Five electrons on a sphere around a monopole

Five electrons move on a continuous sphere of radius R = 0.2 bohr, pierced evenly by three flux quanta (all Landau levels, no Zeeman term). In units of R and ħ²/mR², and with kinetic momenta π, H = Σ½πᵢ² + ΣV over ten pairs, with V = 0.2/r along the chord r. E is the lowest level with S = 3/2, L = 3/2.

Bounds are rounded outwards (lower ones down, upper ones up). Gaps come from the printed numbers.

Shells l = 3/2, 5/2, 7/2, 9/2, … have energies 0.75, 3.25, 6.75, 11.25, … This symmetry first occurs in the configuration (3/2)⁵, and has 1, 3, 11, 2, 15, 19, 9, … multiplets at kinetic energies 3.75, 6.25, 8.75, 9.75, 11.25, 12.25, 13.75, … So r ≤ 2 gives E ≥ 3.75 + 10 × 0.1 = 4.75.

In Legendre polynomials 1/r = ΣPₖ and r = 4/3 − (4/5)P₁ − (4/21)P₂ − (4/45)P₃ − … By exchange symmetry and angular momentum J, that state and the first of some other symmetries have these numbers of pairs.
pair | J | ⟨1/r⟩ = ⟨P₀⟩ + ⟨P₁⟩ + … | ⟨r⟩ | S = 3/2, L = 3/2 | S = 1/2, L = 3/2 | S = 1/2, L = 1/2 | S = 1/2, L = 5/2
(3/2)², antisymmetric | 0 | 1 − 3/5 + 1/5 − 1/35 = 4/7 | 16/9 | 5/4 | 2 | 3/4 | 3/4
(3/2)², antisymmetric | 2 | 1 − 3/25 − 3/25 − 1/175 = 132/175 | 2288/1575 | 25/4 | 4 | 21/4 | 21/4
(3/2)², symmetric | 1 | 1 − 11/25 + 1/25 + 3/175 = 108/175 | 176/105 | 3/4 | 6/5 | 9/4 | 29/20
(3/2)², symmetric | 3 | 1 + 9/25 + 1/25 + 1/1225 = 1716/1225 | 2288/2205 | 7/4 | 14/5 | 7/4 | 51/20
For S = 3/2, L = 3/2, first order is 3.75 + 0.2 × (0.7143 + 4.7143 + 0.4629 + 2.4514), so E ≤ 5.419. Bazley's V ≥ Π(ΠV⁻¹Π)⁻¹Π, with Π projecting on this configuration, puts 1/⟨r⟩ for ⟨1/r⟩, giving 3.75 + 0.2 × (0.7031 + 4.3023 + 0.4474 + 1.6865) ≈ 5.178. The untouched levels start at 6.25, so E ≥ 5.177.

Projecting V + c on all products under a kinetic cut leaves the others above cut − 10c. For example 1/(V + 1.2) ≈ 0.724 − 0.0800P₁ − 0.0631P₂ − 0.0516P₃ − … Against Rayleigh–Ritz there, relative to the Coulomb shift 1.66:
cut | multiplets | c | lower | upper | gap | time
8.75 | 4 | 0.3 | 5.312 | 5.413 | 6.1% | 60 ms
11.25 | 17 | 0.5 | 5.346 | 5.408 | 3.7% | 0.18 s
14.75 | 61 | 0.9 | 5.363 | 5.406 | 2.6% | 0.52 s
18.25 | 172 | 1.2 | 5.371 | 5.405 | 2.0% | 1.5 s
At the last cut c = 0 would give 5.340. Altogether 5.371 ≤ E ≤ 5.405. In the trial state's main configurations, the projected (and trial) state has weight 0.997 (0.996) in (3/2)⁵ and 0.002 (0.002) in (3/2)⁴(5/2), and its pairs average P₁ ≈ −0.127 (−0.128), P₂ ≈ −0.044 (−0.045) and P₃ ≈ −0.006 (−0.007).

The same method encloses those other symmetries' lowest levels.
symmetry | first in | first order | lowest level | against E
S = 1/2, L = 3/2 | (3/2)⁵ | 3.75 + 0.2 × (1.1429 + 3.0171 + 0.7406 + 3.9223) ≈ 5.515 | [5.432, 5.497] | 0.027 to 0.126 above
S = 1/2, L = 1/2 | (3/2)⁵ | 3.75 + 0.2 × (0.4286 + 3.9600 + 1.3886 + 2.4514) ≈ 5.396 | [5.341, 5.382] | order undecided
S = 1/2, L = 5/2 | (3/2)⁵ | 3.75 + 0.2 × (0.4286 + 3.9600 + 0.8949 + 3.5721) ≈ 5.521 | [5.442, 5.502] | 0.037 to 0.131 above